Bottom of the lowest band, from local energies, in a rectangular lattice with plane group p2mm

A particle in the infinite continuum has H = −∇² + V, where

V = 0.3 C₁ − 0.2 C₂
C₁ = cos y
C₂ = cos x cos y

The coordinates are the phases bᵢ·r of the cell's reciprocal basis, so ∇² = ∂x² + 0.75∂y², with energies in units of ħ²b₁²/2m. Reciprocal vectors G = (h, j) have integer entries, and |G|² = h² + 0.75j². Bound the least energy E₀, which is measured from V's mean.

Bounds are rounded outwards (lower ones down, upper ones up). Percentages come from the printed numbers.

Term by term, V ≥ v = −(0.3×1 + 0.2×1) = −0.5. To improve on E₀ ≥ −0.5, write H = (∇ + ∇S)†·(∇ + ∇S) + ε, with S real and periodic. Here ε = V + ∇²S − |∇S|² is the local energy of exp(−S). The first term is nonnegative and annihilates exp(−S), so min ε ≤ E₀ ≤ max ε (Barta).

Build S from C₁ and C₂. Each symmetrized wave C below has −∇²C = tC, so its coefficient in ∇Cᵢ·∇Cⱼ is that in CᵢCⱼ times (tᵢ + tⱼ − t)/2.

wave | t | size at most
C₁ | 0.75 | 1
C₂ | 1.75 | 1
C₃ = cos x | 1 | 1
C₄ = cos 2y | 3 | 1
C₅ = cos 2x | 4 | 1
C₆ = cos x cos 2y | 4 | 1
C₇ = cos 2x cos 2y | 7 | 1

C₁² = 1/2 + (1/2) C₄, so |∇C₁|² = 3/8 − (3/8) C₄
C₁C₂ = (1/2) C₃ + (1/2) C₆, so ∇C₁·∇C₂ = (3/8) C₃ − (3/8) C₆
C₂² = 1/4 + (1/4) C₄ + (1/4) C₅ + (1/4) C₇, so |∇C₂|² = 7/16 + (1/16) C₄ − (1/16) C₅ − (7/16) C₇

For S = s₁C₁ + s₂C₂, ε has mean −0.375 s₁² − 0.4375 s₂², and its terms include C₁ times 0.3 − 0.75 s₁ and C₂ times −0.2 − 1.75 s₂.

The coefficients 0.4 and −4/35 would make ∇²S cancel V. Tuned for a term-by-term estimate, S = 0.39 C₁ − 0.11 C₂ gives
ε = −0.06233125 + 0.0075 C₁ − 0.0075 C₂ + 0.032175 C₃ + 0.05628125 C₄ + 0.00075625 C₅ − 0.032175 C₆ + 0.00529375 C₇.
The waves add up to at most 0.14169 in size, so E₀ ≥ −0.2041.

Tuned for the true minimum, S = 0.25 C₁ − 0.12 C₂ gives
ε = −0.0297375 + 0.1125 C₁ + 0.01 C₂ + 0.0225 C₃ + 0.0225375 C₄ + 0.0009 C₅ − 0.0225 C₆ + 0.0063 C₇.
At (π/2, π), ε ≈ −0.1269, and subdivision proves −0.1287 ≤ ε ≤ 0.123 everywhere.

Since min ε is concave in S, it can be maximized numerically, and then proved by subdivision. The listed waves join S in order of their terms' sizes in the last ε above. The shortfall is measured from the upper end of −0.0630938 ≤ E₀ ≤ −0.0630937, which Ritz's method and a Schur complement give in 513 fully symmetric functions (the ground state is positive, so it has that symmetry).

waves in S | rounded coefficients of C₁, C₂ | E₀ ≥ | relative shortfall | time
C₁ and C₂ | 0.26, −0.12 | −0.1278 | 103% | 20 ms
+ C₃, C₄ | 0.35, −0.092 | −0.0819 | 30% | 24 ms
+ C₅, C₆, C₇ | 0.37, −0.11 | −0.0704 | 12% | 28 ms
+ 7 more from the previous row's ε | 0.39, −0.11 | −0.06353 | 0.69% | 0.1 s
+ 14 more from the previous row's ε | 0.39, −0.11 | −0.063109 | 0.024% | 0.2 s

Second-order perturbation theory gives −0.3²×(1/2)/0.75 − 0.2²×(1/4)/1.75 ≈ −0.065714, which is provably too low, by about 4.2% of |E₀|.

Scale V by λ, and compare the first row's bound and relative shortfall with those of the Schur complement on the 4 functions of least t, which lowers λV among the rest to a floor proved afresh for each λ. Barta's bounds use the unrounded coefficients.

λ | E₀ at most | floor of λV | rounded coefficients in S | Barta | Schur
0.25 | −0.00409585 | −0.125 | 0.090, −0.031 | −0.01127 (175%) | −0.00409601 (0.0039%)
1 | −0.0630937 | −0.5 | 0.26, −0.12 | −0.1278 (103%) | −0.06324 (0.23%)
4 | −0.742 | −2 | 0.55, −0.41 | −0.966 (30%) | −0.804 (8.4%)
16 | −5.19 | −8 | 1.1, −1.0 | −5.52 (6.4%) | −7.19 (39%)

Barta's bound is the higher only at λ = 16.